Seven impenetrable particles of unequal masses

Point particles of masses 2, 3, 2, 6, 3, 1 and 4 keep that order in a hard box of length 1. H = −Σ(1/mᵢ)∂ᵢ², and ψ vanishes at every contact, so this is a billiard in a 7-simplex. Bound its ground energy E, in units of π².

Bounds are rounded outwards (lower ones down, upper ones up). Percentages come from the printed bounds.

Equal masses m are free fermions with E = 140/m, and adding mass lowers E, so 70/3 ≤ E ≤ 140.

Let s₀, …, s₇ be the gaps. Their product φ is positive, and its local energy Hφ/φ, whose minimum is a lower bound (Barta), is 1/(s₀s₁) + 2/(3s₁s₂) + 1/(s₂s₃) + 1/(3s₃s₄) + 2/(3s₄s₅) + 2/(s₅s₆) + 1/(2s₆s₇). Apply AM–GM with the weights (8, 4, 7, 3, 5, 8, 5)/40. The resulting monomial is least at s = (8, 12, 11, 10, 8, 13, 13, 5)/80, so π²E ≥ 8×40³/(5⁵·8²⁴·10¹⁰·11¹¹·12¹⁶·13²⁶·14⁷·15⁵·16⁸·18³·20⁵)^(1/40), or E ≥ 35.35.

Dropping the kinetic energy of every (k + 1)-th particle turns it into a wall that may stand anywhere. A block between walls costs e/length², and by Hölder the blocks together cost at least (Σ∛e)³. Unequal blocks are triangles and tetrahedra, certified by finite elements. Their e and all cube roots are rounded down.

k | frozen particles | blocks' masses and e | cost
1 | 1, 3, 5, 7 | (3) 1/3; (6) 1/6; (1) 1 | (0.693 + 0.550 + 1)³ ≥ 11.28
1 | 2, 4, 6 | (2) 1/2; (2) 1/2; (3) 1/3; (4) 1/4 | (0.793 + 0.793 + 0.693 + 0.629)³ ≥ 24.59
2 | 1, 4, 7 | (3, 2) 2.062; (3, 1) 3.111 | (1.272 + 1.459)³ ≥ 20.36
2 | 2, 5 | (2) 1/2; (2, 6) 1.555; (1, 4) 2.812 | (0.793 + 1.158 + 1.411)³ ≥ 38.00
2 | 3, 6 | (2, 3) 2.062; (6, 3) 1.214; (4) 1/4 | (1.272 + 1.066 + 0.629)³ ≥ 26.11
3 | 1, 5 | (3, 2, 6) 4.358; (1, 4) 2.812 | (1.633 + 1.411)³ ≥ 28.20
3 | 2, 6 | (2) 1/2; (2, 6, 3) 4.622; (4) 1/4 | (0.793 + 1.665 + 0.629)³ ≥ 29.41
3 | 3, 7 | (2, 3) 2.062; (6, 3, 1) 6.090 | (1.272 + 1.826)³ ≥ 29.73
3 | 4 | (2, 3, 2) 6.265; (3, 1, 4) 6.515 | (1.843 + 1.867)³ ≥ 51.06

Each particle moves in k of its k + 1 rows, so E ≥ 11.28 + 24.59 ≥ 35.87, E ≥ (20.36 + 38.00 + 26.11)/2 ≥ 42.23 and E ≥ (28.20 + 29.41 + 29.73 + 51.06)/3 ≥ 46.13. From above, try Πsᵃ, with a power a for each gap.

gap | adjacent Σ1/m | a | Σ(1/m)/(2a − 1) | mean s
s₀ | 1/2 | 5/4 | 1/3 | 3.5/31 = 0.113
s₁ | 1/2 + 1/3 = 5/6 | 3/2 | 5/12 | 4/31 = 0.129
s₂ | 1/3 + 1/2 = 5/6 | 3/2 | 5/12 | 4/31 = 0.129
s₃ | 1/2 + 1/6 = 2/3 | 3/2 | 1/3 | 4/31 = 0.129
s₄ | 1/6 + 1/3 = 1/2 | 5/4 | 1/3 | 3.5/31 = 0.113
s₅ | 1/3 + 1 = 4/3 | 7/4 | 8/15 | 4.5/31 = 0.145
s₆ | 1 + 1/4 = 5/4 | 7/4 | 1/2 | 4.5/31 = 0.145
s₇ | 1/4 | 1 | 1/4 | 3/31 = 0.097

With Σ(2a + 1) = 31 and the fourth column's sum, Dirichlet's integral gives π²E ≤ 30×29×(187/60)/4. A polynomial factor improves on it:

degree | terms | E ≤ | excess over 51.06 | time
0 | 1 | 68.69 | 35% | 7 ms
1 | 8 | 68.25 | 34% | 7 ms
2 | 36 | 62.63 | 23% | 10 ms
3 | 120 | 61.47 | 20% | 30 ms

So 51.06 ≤ E ≤ 61.47, where the lower bound is the cost of freezing particle 4, since each row is a bound by itself. The last trial state has the mean gaps (0.109, 0.130, 0.131, 0.123, 0.112, 0.154, 0.151, 0.090).